Frustrating spins 1/2 on a 7-site fragment of the face-centred cubic lattice

All 7 sites have spin s = 1/2. H = Σ J Sᵢ·Sⱼ over 12 bonds:
J = 1 on 1–4, 2–3, 2–4, 2–5, 2–6, 3–7, 4–7, 5–7, 6–7
J = x on 2–7, 3–5, 4–6
As x rises from 0, bound the first point x* at which the ground state's total spin changes.

Bounds are rounded outwards (lower ones down, upper ones up), and the intercepts and slopes of the states' lines are rounded up.

Write H = A + xB. For x ≤ 0, Lieb–Mattis applies to the sublattices {1,2,7} and {3,4,5,6}, of spins 3×1/2 = 3/2 and 4×1/2 = 2, so S = 1/2. Let E be the lowest energy with S = 1/2, and F that of the other 3 sectors. Certified diagonalization (<0.1 s) gives, at x = 0:
S | multiplets | energy ≥ | slope ⟨B⟩ ≤
1/2 | 14 | −3.519 | 0.695
3/2 | 14 | −2.860 | 0.741
5/2 | 6 | −0.817 | 0.744
7/2 | 1 | 2.249 | 0.751

Split B into solvable pieces:
  S₂·S₇ ≥ −(1/2)×(1/2 + 1) = −0.75
  S₃·S₅ ≥ −(1/2)×(1/2 + 1) = −0.75
  S₄·S₆ ≥ −(1/2)×(1/2 + 1) = −0.75
So B ≥ −0.75 − 0.75 − 0.75 = −2.25. By Weyl, F ≥ −2.86 − 2.25x while E's state at x = 0 gives E ≤ −3.518 + 0.695x, so x* ≥ 0.658/2.945 ≥ 0.223.

E and F are concave, so they lie above their chords and below their states' lines ⟨A⟩ + x⟨B⟩. The spin holds while one of E's lines is under F's chords, and has changed once one of F's lines is under E's chords.
x = 2: E ≥ −4.617 with line −0.249 − 2.183x, and F ≥ −2.617 (S = 3/2) with line −0.249 − 1.183x.
  [0, 2] is safe: at worst, where two of E's lines meet at 3.269/2.878, −2.728 < −2.722.

So S = 1/2 for every x up to 2, and x* is larger, if it exists. Classical spins start to cant near 1.00. Further diagonalization finds a ground state with S = 1/2 at x = 3, 5 and 10.